A rank-one comparison for the transverse-field Ising model on a graph of six sites and ten bonds

Each site has a spin ½ with Pauli matrices X, Y, Z, and a string is a product of these. Enclose the lowest eigenvalue E₀ of
  (a) H = −Z₁Z₂ − 2Z₁Z₃ − Z₂Z₃ − 2Z₂Z₄ − 2Z₂Z₅ − 2Z₃Z₄ − 2Z₃Z₅ − Z₃Z₆ − 2Z₄Z₆ − 2Z₅Z₆ − 2X₁ − 3X₂ − 3X₃ − 2X₄ − 2X₅ − 2X₆
  (b) H = −2Z₁Z₂ − Z₁Z₃ − 2Z₂Z₃ − Z₂Z₄ − Z₂Z₅ − 2Z₃Z₄ − 2Z₃Z₅ − Z₃Z₆ − Z₄Z₆ − Z₅Z₆ − 2X₁ − 2X₂ − 2X₃ − 3X₄ − 2X₅ − 2X₆
  (c) H = Z₁Z₂ + Z₁Z₃ + 2Z₂Z₃ + Z₂Z₄ + Z₂Z₅ + Z₃Z₄ + Z₃Z₅ + 2Z₃Z₆ + 2Z₄Z₆ + 2Z₅Z₆ − 3X₁ − 3X₂ − 2X₃ − 3X₄ − 3X₅ − 3X₆

Bounds, including intermediate ones, are rounded outwards (lower ones down, upper ones up). Percentages come from the rounded numbers as printed.

(a) Write H = T + V, with T the field. Flipping all spins changes neither. In the Z basis and in binary order from all up, with the first spin kept up, V = −17, −7, −5, −3, −5, −3, 7, 1, −1, 5, 3, 1, 3, 1, 7, −3, −5, 5, −1, 1, −1, 1, 3, −3, 7, 13, 3, 1, 3, 1, −1, −11. Adding the two minima gives E₀ ≥ −14 − 17 = −31.

By Perron–Frobenius the ground state is even under that flip, and an even excitation of T's ground state φ reverses at least two X's. In the even sector, T's lowest level is −14 and its next is Δ = 2(2 + 2) = 8 higher, so there T ≥ −6 − 8|φ⟩⟨φ|. With D = V + 17.48, this gives H + 23.48 ≥ D − Δ|φ⟩⟨φ|. As D is positive, the right side is nonnegative just when ⟨φ|D⁻¹|φ⟩ ≤ 1/Δ, and φ weights all configurations equally. Counting equal values of V together, 32⟨φ|D⁻¹|φ⟩ is
  1/0.48 + 1/6.48 + 1/10.48 + 3/12.48 + 4/14.48 + 4/16.48 + 7/18.48 + 5/20.48 + 2/22.48 + 3/24.48 + 1/30.48 ≤ 3.9597 ≤ 32/8,
which proves E₀ ≥ −23.48.

For an upper bound, take these blocks side by side (unnormalized, with Z = 1 on ↑):
  |↑⟩ + 3|↓⟩ on site 1, with ⟨X₁⟩ = 3/5, ⟨Z₁⟩ = −4/5
  |↑⟩ + 4|↓⟩ on site 2, with ⟨X₂⟩ = 8/17, ⟨Z₂⟩ = −15/17
  |↑⟩ + 5|↓⟩ on site 3, with ⟨X₃⟩ = 5/13, ⟨Z₃⟩ = −12/13
  |↑⟩ + 5|↓⟩ on site 4, with ⟨X₄⟩ = 5/13, ⟨Z₄⟩ = −12/13
  |↑⟩ + 5|↓⟩ on site 5, with ⟨X₅⟩ = 5/13, ⟨Z₅⟩ = −12/13
  |↑⟩ + 5|↓⟩ on site 6, with ⟨X₆⟩ = 5/13, ⟨Z₆⟩ = −12/13
A term's mean is the product of its parts' means in the blocks. This gives ⟨H⟩ = −(−4/5)·(−15/17) − 2·(−4/5)·(−12/13) − (−15/17)·(−12/13) − 2·(−15/17)·(−12/13) − 2·(−15/17)·(−12/13) − 2·(−12/13)·(−12/13) − 2·(−12/13)·(−12/13) − (−12/13)·(−12/13) − 2·(−12/13)·(−12/13) − 2·(−12/13)·(−12/13) − 2·(3/5) − 3·(8/17) − 3·(5/13) − 2·(5/13) − 2·(5/13) − 2·(5/13) ≤ −19.9971.

Hence −23.48 ≤ E₀ ≤ −19.9971, a gap of 58% of the trial energy's depth below the lowest level of the field alone (at −14). Numerically (uncertified) E₀ ≈ −20.1721, so the lower bound has 95% of the slack.

(b) Now V = −14, −8, −6, −4, −6, −4, 2, 0, 2, 4, 2, 0, 2, 0, 2, −4, −2, 4, 2, 4, 2, 4, 6, 4, 6, 8, 2, 0, 2, 0, −2, −8. Adding the two minima gives E₀ ≥ −13 − 14 = −27.

In the even sector, T's lowest level is −13 and its next is Δ = 2(2 + 2) = 8 higher, so there T ≥ −5 − 8|φ⟩⟨φ|. With D = V + 14.59, this gives H + 19.59 ≥ D − Δ|φ⟩⟨φ|. Then 32⟨φ|D⁻¹|φ⟩ is
  1/0.59 + 2/6.59 + 2/8.59 + 3/10.59 + 2/12.59 + 5/14.59 + 9/16.59 + 5/18.59 + 2/20.59 + 1/22.59 ≤ 3.9690 ≤ 32/8,
which proves E₀ ≥ −19.59.

For an upper bound, take these blocks side by side:
  3|↑⟩ + |↓⟩ on site 1, with ⟨X₁⟩ = 3/5, ⟨Z₁⟩ = 4/5
  5|↑⟩ + |↓⟩ on site 2, with ⟨X₂⟩ = 5/13, ⟨Z₂⟩ = 12/13
  6|↑⟩ + |↓⟩ on site 3, with ⟨X₃⟩ = 12/37, ⟨Z₃⟩ = 35/37
  3|↑⟩ + |↓⟩ on site 4, with ⟨X₄⟩ = 3/5, ⟨Z₄⟩ = 4/5
  4|↑⟩ + |↓⟩ on site 5, with ⟨X₅⟩ = 8/17, ⟨Z₅⟩ = 15/17
  3|↑⟩ + |↓⟩ on site 6, with ⟨X₆⟩ = 3/5, ⟨Z₆⟩ = 4/5
This gives ⟨H⟩ = −2·(4/5)·(12/13) − (4/5)·(35/37) − 2·(12/13)·(35/37) − (12/13)·(4/5) − (12/13)·(15/17) − 2·(35/37)·(4/5) − 2·(35/37)·(15/17) − (35/37)·(4/5) − (4/5)·(4/5) − (15/17)·(4/5) − 2·(3/5) − 2·(5/13) − 2·(12/37) − 3·(3/5) − 2·(8/17) − 2·(3/5) ≤ −17.3775.

Hence −19.59 ≤ E₀ ≤ −17.3775, a gap of 51% of the trial energy's depth below the lowest level of the field alone (at −13). Numerically E₀ ≈ −17.6092, so the lower bound has 90% of the slack.

(c) Now V = 14, 2, 6, 2, 6, 2, −2, 2, 0, −4, −4, 0, −4, 0, −8, 4, 4, −8, 0, −4, 0, −4, −4, 0, −2, −6, −2, 2, −2, 2, −2, 10. Adding the two minima gives E₀ ≥ −17 − 8 = −25.

In the even sector, T's lowest level is −17 and its next is Δ = 2(2 + 3) = 10 higher, so there T ≥ −7 − 10|φ⟩⟨φ|. With D = V + 11.92, this gives H + 18.92 ≥ D − Δ|φ⟩⟨φ|. Then 32⟨φ|D⁻¹|φ⟩ is
  2/3.92 + 1/5.92 + 6/7.92 + 5/9.92 + 6/11.92 + 6/13.92 + 2/15.92 + 2/17.92 + 1/21.92 + 1/25.92 ≤ 3.1966 ≤ 32/10,
which proves E₀ ≥ −18.92.

For an upper bound, start from the state with X₁ = X₂ = X₃ = X₄ = X₅ = X₆ = 1. With c = cos θ and s = sin θ, U = exp(iθG/2) has U†PU = cP + i·sPG if P anticommutes with G. Apply U in turn for
  G = Z₃Y₆, c₁ = 12/13, s₁ = −5/13
  G = Y₂Z₃, c₂ = 12/13, s₂ = −5/13
  G = Y₅Z₆, c₃ = 24/25, s₃ = −7/25
  G = Y₄Z₆, c₄ = 24/25, s₄ = −7/25
Only products of the fixed strings have nonzero means in the starting state, so ⟨Z₁Z₂⟩ = ⟨Z₁Z₃⟩ = 0, ⟨Z₂Z₃⟩ = s₂ = −5/13, ⟨Z₂Z₄⟩ = s₁s₂s₄ = −7/169, ⟨Z₂Z₅⟩ = s₁s₂s₃ = −7/169, ⟨Z₃Z₄⟩ = s₁s₄ = 7/65, ⟨Z₃Z₅⟩ = s₁s₃ = 7/65, ⟨Z₃Z₆⟩ = s₁ = −5/13, ⟨Z₄Z₆⟩ = s₄ = −7/25, ⟨Z₅Z₆⟩ = s₃ = −7/25, ⟨X₁⟩ = 1, ⟨X₂⟩ = c₂ = 12/13, ⟨X₃⟩ = c₁c₂ = 144/169, ⟨X₄⟩ = c₄ = 24/25, ⟨X₅⟩ = c₃ = 24/25, ⟨X₆⟩ = c₁c₃c₄ = 6912/8125. This gives ⟨H⟩ = 2·(−5/13) − 7/169 − 7/169 + 7/65 + 7/65 + 2·(−5/13) + 2·(−7/25) + 2·(−7/25) − 3 − 3·(12/13) − 2·(144/169) − 3·(24/25) − 3·(24/25) − 3·(6912/8125) ≤ −18.3114.

Hence −18.92 ≤ E₀ ≤ −18.3114, a gap of 46% of the trial energy's depth below the lowest level of the field alone (at −17). Numerically E₀ ≈ −18.6269, so the upper bound has 52% of the slack.